Lowest energy at 3/2 flux quanta per cell in a rectangular lattice with plane group p2gg

A spinless charge in the infinite plane has H = (−i∇ − A)² + V, with

V = 0.4 C₁ + 0.4 C₂ − 0.6 C₃
C₁ = cos x cos y
C₂ = cos 2y
C₃ = sin x sin 2y

The coordinates are the phases bᵢ·r of the cell's reciprocal basis, so ∇² = ∂x² + 0.5∂y², with energies in units of ħ²b₁²/2m. Reciprocal vectors G = (h, j) have integer entries, and |G|² = h² + 0.5j². Lengths are in units of 1/b₁. The field B = curl A is uniform, and B times the cell's area is 2π × 3/2. Bound the bottom E₀ of the spectrum.

Bounds are rounded outwards (lower ones down, upper ones up) unless marked ≈, and the factors exp(−X/2) and √(1 − exp(−X)) below are rounded up. Percentages come from the printed numbers.

The cell's area is 4π²/√0.5, so B ≈ 0.16881, and without V the Landau levels are (2n + 1)B. Term by term V ≥ −(0.4×1 + 0.4×1 + 0.6×1) = −1.4, and subdividing the cell proves V ≥ v = −0.757. Hence E₀ ≥ B + v ≥ −0.589. By the diamagnetic inequality, E₀ is also at least its value with no field, which plane waves put above −0.087. To mix the two, let K = (−i∇ − A)² ≥ B and write H = 0.4K + (0.6K + V). The bracket is at least the bottom of −0.6∇² + V, which plane waves put above −0.134. So E₀ ≥ 0.4B − 0.134 ≥ −0.067, better than either.

Let P project on the lowest Landau level. It turns a wave exp(iG·r) into exp(−X/2) times a unitary, with X = |G|²/2B. These are the waves of V and V²:

wave | G² | sum of coefficients' sizes ≤ | X | exp(−X/2) ≤
C₁ | 1.5 | 1 | 4.44 | 0.109
C₂ | 2 | 1 | 5.92 | 0.052
C₃ | 3 | 1 | 8.89 | 0.012
C₄ = cos 2x | 4 | 1 | 11.8 | 0.003
C₅ = sin 2x sin y | 4.5 | 1 | 13.3 | 0.002
C₆ = cos x cos 3y | 5.5 | 1 | 16.3 | 0.001
C₇ = cos 2x cos 2y | 6 | 1 | 17.8 | 0.001
C₈ = cos 4y | 8 | 1 | 23.7 | 0.001
C₉ = sin 2x sin 3y | 8.5 | 1 | 25.2 | 0.001
C₁₀ = sin x sin 4y | 9 | 1 | 26.7 | 0.001
C₁₁ = cos 2x cos 4y | 12 | 1 | 35.5 | 0.001

So ‖PVP‖ ≤ 0.4×0.109 + 0.4×0.052 + 0.6×0.012 = 0.0716. Each wave leaks out of the level with amplitude √(1 − exp(−X)), so the squared coupling to higher levels is at most (0.4×0.995 + 0.4×0.999 + 0.6×1)² ≤ 1.954. It's also at most ‖PV²P‖, and
V² = 0.21 + 0.16 C₁ + 0.04 C₂ − 0.05 C₄ − 0.12 C₅ + 0.16 C₆ + 0.04 C₇ − 0.01 C₈ − 0.12 C₉ − 0.24 C₁₀ + 0.09 C₁₁
makes that at most 0.21 + 0.16×0.109 + 0.04×0.052 + 0.05×0.003 + 0.12×0.002 + 0.16×0.001 + 0.04×0.001 + 0.01×0.001 + 0.12×0.001 + 0.24×0.001 + 0.09×0.001 ≤ 0.231. The two blocks of H are at least B − 0.0716 ≥ 0.0972 and 3B + v ≥ −0.2506. The 2×2 matrix with that diagonal and squared coupling 0.231 gives E₀ ≥ −0.588, which is no improvement. From above, the level's Gaussian state damps each wave by exp(−X). Centred at (0, 1)π, where C₁ ≈ −1.00, C₂ ≈ 1.00 and C₃ ≈ 0, it gives E₀ ≤ 0.166.

The unitaries for (1, 0) and (0, 1) commute up to exp(±2πi × 2/3), so they reduce to 3×3 clock and shift matrices, times phases exp(iθ₁) and exp(iθ₂). Now let P keep N levels. At each θ, Ritz's method gives an upper bound. Any E < (2N + 1)B + v is a lower one if no eigenvalue falls below it on subtracting [PV²P − (PVP)²]/[(2N + 1)B + v − E] (Schur). The best state's energy is stationary in θ, so a grid of half-spacing δ misses it by at most ½Σ|V(G)|(|h| + |j|)²δ² ≈ 4.30δ², an allowance that the lower bounds include.

N | (2N + 1)B + v | E₀ ≥ | E₀ ≤ | width/(B − E₀) | allowance for θ | time
1 | −0.25 | −0.564 | 0.133 | 536% | 0.015 | 0.2 s
2 | 0.09 | −0.338 | 0.111 | 345% | 0.0016 | 2.3 s
4 | 0.76 | −0.094 | 0.095 | 145% | 0.0016 | 2.2 s
8 | 2.11 | 0.019 | 0.063 | 34% | 0.0016 | 3.8 s
20 | 6.16 | 0.0367 | 0.0388 | 1.6% | 0.0016 | 8.6 s

So 0.0367 ≤ E₀ ≤ 0.0388, and the lattice lowers the energy by between 0.1300 and 0.1322. The table's percentages take B − E₀ as 0.1300. At other fields:

flux quanta | B | E₀ | B − E₀
0 | 0 | [−0.087, −0.086] | [0.086, 0.087]
1 | 0.1125 | [−0.007, 0.010] | [0.102, 0.120]
3/2 | 0.16881 | [0.0367, 0.0388] | [0.1300, 0.1322]
4 | 0.4502 | [0.199, 0.200] | [0.250, 0.252]